Bottom of the lowest band, from local energies, in a rectangular lattice with plane group pm

A particle in the infinite continuum has H = −∇² + V, where

V = 0.1 C₁ − 0.1 C₂ − 0.1 C₃
C₁ = cos y
C₂ = cos x
C₃ = cos x sin y

The coordinates are the phases bᵢ·r of the cell's reciprocal basis, so ∇² = ∂x² + 0.5∂y², with energies in units of ħ²b₁²/2m. Reciprocal vectors G = (h, j) have integer entries, and |G|² = h² + 0.5j². Bound the least energy E₀, which is measured from V's mean.

Bounds are rounded outwards (lower ones down, upper ones up). Percentages come from the printed numbers.

Term by term V ≥ −(0.1×1 + 0.1×1 + 0.1×1) = −0.3, and subdividing the cell proves V ≥ v = −0.242. To improve on E₀ ≥ −0.242, write H = (∇ + ∇S)†·(∇ + ∇S) + ε, with S real and periodic. Here ε = V + ∇²S − |∇S|² is the local energy of exp(−S). The first term is nonnegative and annihilates exp(−S), so min ε ≤ E₀ ≤ max ε (Barta).

Build S from C₁, C₂ and C₃. Each symmetrized wave C below has −∇²C = tC, so its coefficient in ∇Cᵢ·∇Cⱼ is that in CᵢCⱼ times (tᵢ + tⱼ − t)/2.

wave | t | size at most
C₁ | 0.5 | 1
C₂ | 1 | 1
C₃ | 1.5 | 1
C₄ = sin y | 0.5 | 1
C₅ = cos x cos y | 1.5 | 1
C₆ = cos 2y | 2 | 1
C₇ = cos x sin 2y | 3 | 1
C₈ = cos 2x | 4 | 1
C₉ = cos 2x sin y | 4.5 | 1
C₁₀ = cos 2x cos 2y | 6 | 1

C₁² = 1/2 + (1/2) C₆, so |∇C₁|² = 1/4 − (1/4) C₆
C₁C₂ = C₅, so ∇C₁·∇C₂ = 0
C₁C₃ = (1/2) C₇, so ∇C₁·∇C₃ = −(1/4) C₇
C₂² = 1/2 + (1/2) C₈, so |∇C₂|² = 1/2 − (1/2) C₈
C₂C₃ = (1/2) C₄ + (1/2) C₉, so ∇C₂·∇C₃ = (1/2) C₄ − (1/2) C₉
C₃² = 1/4 − (1/4) C₆ + (1/4) C₈ − (1/4) C₁₀, so |∇C₃|² = 3/8 − (1/8) C₆ − (1/8) C₈ + (3/8) C₁₀

For S = s₁C₁ + s₂C₂ + s₃C₃, ε has mean −0.25 s₁² − 0.5 s₂² − 0.375 s₃², and its terms include C₁ times 0.1 − 0.5 s₁, C₂ times −0.1 − s₂ and C₃ times −0.1 − 1.5 s₃.

The coefficients 0.2, −0.1 and −1/15 would make ∇²S cancel V. Tuned for a term-by-term estimate, S = 0.2 C₁ − 0.1 C₂ − 0.067 C₃ gives
ε = −0.016683375 + 0.0005 C₃ − 0.0067 C₄ + 0.010561125 C₆ − 0.0067 C₇ + 0.005561125 C₈ + 0.0067 C₉ − 0.001683375 C₁₀.
The waves add up to at most 0.03841 in size, so E₀ ≥ −0.0551.

Tuned for the true minimum, S = 0.17 C₁ − 0.086 C₂ − 0.068 C₃ gives
ε = −0.012657 + 0.015 C₁ − 0.014 C₂ + 0.002 C₃ − 0.005848 C₄ + 0.007803 C₆ − 0.00578 C₇ + 0.004276 C₈ + 0.005848 C₉ − 0.001734 C₁₀.
At (π/2, π/2), ε ≈ −0.0382, and subdivision proves −0.0413 ≤ ε ≤ 0.028 everywhere.

Since min ε is concave in S, it can be maximized numerically, and then proved by subdivision. The listed waves join S in order of their terms' sizes in the last ε above. The shortfall is measured from the upper end of −0.0164977 ≤ E₀ ≤ −0.0164976, which Ritz's method and a Schur complement give in 481 fully symmetric functions (the ground state is positive, so it has that symmetry).

waves in S | rounded coefficients of C₁, C₂, C₃ | E₀ ≥ | relative shortfall | time
C₁, C₂ and C₃ | 0.17, −0.086, −0.068 | −0.0413 | 150% | 38 ms
+ C₄, C₆ | 0.19, −0.100, −0.063 | −0.0256 | 55% | 60 ms
+ C₇, C₈, C₉ | 0.19, −0.10, −0.065 | −0.0195 | 18% | 63 ms
+ C₅, C₁₀ | 0.20, −0.099, −0.066 | −0.0188 | 14% | 54 ms
+ 10 more from the previous row's ε | 0.19, −0.099, −0.067 | −0.0177 | 7.3% | 92 ms
+ 20 more from the previous row's ε | 0.20, −0.099, −0.067 | −0.01725 | 4.6% | 0.3 s

Second-order perturbation theory gives −0.1²×(1/2)/0.5 − 0.1²×(1/2)/1 − 0.1²×(1/4)/1.5 ≈ −0.01667, which is provably too low, by about 1.0% of |E₀|.

Scale V by λ, and compare the first row's bound and relative shortfall with those of the Schur complement on the 6 functions of least t, which lowers λV among the rest to a floor proved afresh for each λ. Barta's bounds use the unrounded coefficients.

λ | E₀ at most | floor of λV | rounded coefficients in S | Barta | Schur
0.25 | −0.0010409879 | −0.0604 | 0.049, −0.024, −0.017 | −0.00294 (182%) | −0.0010409919 (0.00038%)
1 | −0.0164976 | −0.242 | 0.17, −0.086, −0.068 | −0.0413 (150%) | −0.0165015 (0.024%)
4 | −0.2350 | −0.966 | 0.42, −0.23, −0.23 | −0.391 (66%) | −0.2378 (1.2%)
16 | −2.10 | −3.87 | 0.88, −0.51, −0.62 | −2.46 (17%) | −2.57 (22%)

Barta's bound is the higher only at λ = 16.